A renormalized lower bound for the cluster chain in a field

Each site n ∈ ℤ has a spin ½, with Pauli matrices Xₙ, Yₙ, Zₙ, and

H = Σₙ [−XₙZₙ₊₁Xₙ₊₂ − Zₙ].

Bound the ground-state energy per site, e, by consistent marginals that a matrix-product tensor compresses.

Bounds are rounded outwards (lower ones down, upper ones up). Gaps come from the printed numbers.

Take the matrix-product state with A(↑) = [[10, 1], [−1, −8]] and A(↓) = [[4, −4], [4, 4]]. On the entries 11, 12, 22 of a symmetric M, its transfer map M → ΣAMAᵀ is [[116, −12, 17], [6, −81, −24], [17, 48, 80]], with leading eigenvalue 122.66. Contracting with the left and right fixed points [[0.724, 0.011], [0.011, 0.276]] and [[0.724, −0.011], [−0.011, 0.276]] (shown rounded) gives ⟨XₙZₙ₊₁Xₙ₊₂⟩ = 0.70037 and ⟨Zₙ⟩ = 0.55661, so e ≤ −1.2569. Bond dimension χ = 48 gives e ≤ −1.2732. The best product state found has −1.1250, which puts the correlation energy at about 0.1482. Gaps to −1.2732, in brackets below, are fractions of that.

Minimizing the energy over density matrices of a window whose left and right marginals agree gives e ≥ −1.415 on 3 sites (96%), −1.415 on 4 (96%), −1.334 on 5 (41%), −1.334 on 6 (41%), −1.307 on 7 (23%) and −1.307 on 8 (23%), the last in 7 s.

Beyond six sites, keep only ω = (1⊗W⊗1)ρ(1⊗W⊗1)ᵀ, of side 4χ², where W sends the inner spins to the product of their matrices: ↑↑ → [[99, 2], [−2, 63]], ↑↓ → [[44, −36], [−36, −28]], ↓↑ → [[44, 36], [36, −28]], ↓↓ → [[0, −32], [32, 0]], and so on. If R and L multiply in one more spin's matrix on the right and on the left, the next length's ω′ ⪰ 0 has tr_right ω′ = (1⊗R)ω(1⊗R)ᵀ and tr_left ω′ = (L⊗1)ω(L⊗1)ᵀ. The state is also averaged over the rotation by π about z, which the six-site ρ must respect. The true state meets all these conditions whatever the tensor, so each entry below is a lower bound on e. A column ends when it stalls, closes the gap or reaches a preset length.

sites | side of ρ | the tensor above | a χ = 3 tensor with energy −1.2660 | a χ = 4 tensor with energy −1.2710
8 | 256 | −1.307 (23%), 0.07 s | −1.307 (23%), 0.2 s | −1.307 (23%), 2 s
12 | 4096 | −1.290 (11%), 0.1 s | −1.289 (11%), 0.8 s | −1.288 (10%), 8 s
16 | 65536 | −1.286 (8.6%), 0.2 s | −1.2828 (6.5%), 1 s | −1.2815 (5.6%), 16 s
24 | 2²⁴ | −1.284 (7.3%), 0.3 s | −1.2797 (4.4%), 3 s | −1.2771 (2.6%), 28 s
32 | 2³² | −1.284 (7.3%), 0.4 s | −1.2790 (3.9%), 4 s | not run

Compression leaves a gap of 0.0039 at best in this table, 8.7 times smaller than the 0.0338 of eight full sites. A random χ = 2 tensor gives −1.311 (26%) on 12 sites. Altogether −1.2771 ≤ e ≤ −1.2732. The lower bound comes from the table's entry for 24 sites and χ = 4, and the upper from the state with χ = 48, by separate certificates that are not printed.

uncertified mean | optimum on 24 sites, χ = 4 | a trial state of large χ
XₙZₙ₊₁Xₙ₊₂ | 0.6385 | 0.6367
Zₙ | 0.6385 | 0.6366